Concavity in a coupling for the quantum Fredrickson–Andersen model on a square

The bonds ⟨ij⟩ are 1–2, 1–4, 2–3, 3–4. Each site is 0 or 1 (excited, at energy δ), and at least one is excited. A site flips with amplitude −g times its number of excited neighbours. Bound the lowest eigenvalue E(δ) over the whole range given, and at its midpoint the ground-state mean O of dH/dδ, which is the number of excited sites.
  (a) g = 1; 11 ≤ δ ≤ 13
  (b) g = 1; −6 ≤ δ ≤ −2
  (c) g = 1; 7 ≤ δ ≤ 9
  (d) g = 3; −6 ≤ δ ≤ −2

Bounds are rounded outwards (lower ones down, upper ones up). Percentages come from the rounded numbers as printed.

(a) No off-diagonal element is positive, so by Perron–Frobenius some ground state is nonnegative and has every symmetry. Up to the site permutations (1 2 3 4) and (1 3), the amplitudes (with their weights) are ψ₁ on 1000 (4), ψ₂ on 1100 (4), ψ₃ on 1010 (2), ψ₄ on 1110 (4), ψ₅ on 1111 (1). The weight w counts the configurations that share an amplitude. H is symmetric for the squared norm Σ wψ², and ⟨H⟩ = Σ wψ(Hψ)/Σ wψ². On the amplitudes, H acts as
  (Hψ)₁ = δψ₁ − 2ψ₂
  (Hψ)₂ = −2ψ₁ + 2δψ₂ − 2ψ₄
  (Hψ)₃ = 2δψ₃ − 4ψ₄
  (Hψ)₄ = −2ψ₂ − 2ψ₃ + 3δψ₄ − 2ψ₅
  (Hψ)₅ = −8ψ₄ + 4δψ₅

For any positive ψ, the lowest level is a weighted average of the entry-by-entry ratios Hψ/ψ, as the overlap of ψ with that nonnegative ground state shows. So the least ratio is a lower bound (Barta). Barta's bound at the two ends:
  at δ = 11, ψ = (50, 9, 1, 1, 1) gives Hψ = (532, 96, 18, 11, 36) and E ≥ 10.64
  at δ = 13, ψ = (52, 8, 1, 1, 1) gives Hψ = (660, 102, 22, 19, 44) and E ≥ 165/13 ≥ 12.69
A minimum of linear functions is concave, so in between E lies above the chord through these bounds: E ≥ −0.635 + 1.025δ.

The trial state (6, 1, 0, 0, 0) gives
  E ≤ [−48 − 48 + (144 + 8)δ]/(144 + 4) = (−96 + 152δ)/148,
so 11.665 ≤ E(12) ≤ 11.68. The midpoint's ground state is a trial state at both ends, so E(midpoint ± s) ≤ E(midpoint) ± sO. Thus (12.69 − 11.68) ≤ O ≤ (11.68 − 10.64), or 1.010 ≤ O ≤ 1.040. Numerically (uncertified) E(12) ≈ 11.671 and O ≈ 1.027, so the range is 2.9% of |O|.

(b) Now
  (Hψ)₁ = δψ₁ − 2ψ₂
  (Hψ)₂ = −2ψ₁ + 2δψ₂ − 2ψ₄
  (Hψ)₃ = 2δψ₃ − 4ψ₄
  (Hψ)₄ = −2ψ₂ − 2ψ₃ + 3δψ₄ − 2ψ₅
  (Hψ)₅ = −8ψ₄ + 4δψ₅

Barta's bound at the two ends:
  at δ = −6, ψ = (1, 2, 4, 13, 47) gives Hψ = (−10, −52, −100, −340, −1232) and E ≥ −1232/47 ≥ −26.22
  at δ = −2, ψ = (2, 6, 11, 21, 44) gives Hψ = (−16, −70, −128, −248, −520) and E ≥ −130/11 ≥ −11.82
The chord gives E ≥ −4.62 + 3.6δ.

The trial state (0, 1, 2, 5, 14) gives
  E ≤ [−40 − 80 − 680 − 560 + (8 + 16 + 300 + 784)δ]/(4 + 8 + 100 + 196) = (−1360 + 1108δ)/308,
so −19.020 ≤ E(−4) ≤ −18.8. The ends then give (−11.82 + 18.8)/2 ≤ O ≤ (−18.8 + 26.22)/2, or 3.490 ≤ O ≤ 3.710. Numerically E(−4) ≈ −18.811 and O ≈ 3.613, so the range is 6.1% of |O|.

(c) Now
  (Hψ)₁ = δψ₁ − 2ψ₂
  (Hψ)₂ = −2ψ₁ + 2δψ₂ − 2ψ₄
  (Hψ)₃ = 2δψ₃ − 4ψ₄
  (Hψ)₄ = −2ψ₂ − 2ψ₃ + 3δψ₄ − 2ψ₅
  (Hψ)₅ = −8ψ₄ + 4δψ₅

Barta's bound at the two ends:
  at δ = 7, ψ = (57, 16, 2, 3, 2) gives Hψ = (367, 104, 16, 23, 32) and E ≥ 367/57 ≥ 6.43
  at δ = 9, ψ = (32, 7, 1, 1, 1) gives Hψ = (274, 60, 14, 9, 28) and E ≥ 137/16 ≥ 8.56
The chord gives E ≥ −1.025 + 1.065δ.

The trial state (13, 3, 0, 0, 0) gives
  E ≤ [−312 − 312 + (676 + 72)δ]/(676 + 36) = (−624 + 748δ)/712,
so 7.495 ≤ E(8) ≤ 7.53. The ends then give (8.56 − 7.53) ≤ O ≤ (7.53 − 6.43), or 1.030 ≤ O ≤ 1.100. Numerically E(8) ≈ 7.513 and O ≈ 1.058, so the range is 6.6% of |O|.

(d) Now
  (Hψ)₁ = δψ₁ − 6ψ₂
  (Hψ)₂ = −6ψ₁ + 2δψ₂ − 6ψ₄
  (Hψ)₃ = 2δψ₃ − 12ψ₄
  (Hψ)₄ = −6ψ₂ − 6ψ₃ + 3δψ₄ − 6ψ₅
  (Hψ)₅ = −24ψ₄ + 4δψ₅

Barta's bound at the two ends:
  at δ = −6, ψ = (2, 6, 11, 21, 44) gives Hψ = (−48, −210, −384, −744, −1560) and E ≥ −390/11 ≥ −35.46
  at δ = −2, ψ = (4, 13, 23, 35, 59) gives Hψ = (−86, −286, −512, −780, −1312) and E ≥ −156/7 ≥ −22.29
The chord gives E ≥ −15.705 + 3.2925δ.

The trial state (1, 2, 4, 7, 13) gives
  E ≤ [−48 − 384 − 672 − 3192 − 2184 + (4 + 32 + 64 + 588 + 676)δ]/(4 + 16 + 32 + 196 + 169) = (−6480 + 1364δ)/417,
so −28.875 ≤ E(−4) ≤ −28.62. The ends then give (−22.29 + 28.62)/2 ≤ O ≤ (−28.62 + 35.46)/2, or 3.165 ≤ O ≤ 3.420. Numerically E(−4) ≈ −28.694 and O ≈ 3.285, so the range is 7.8% of |O|.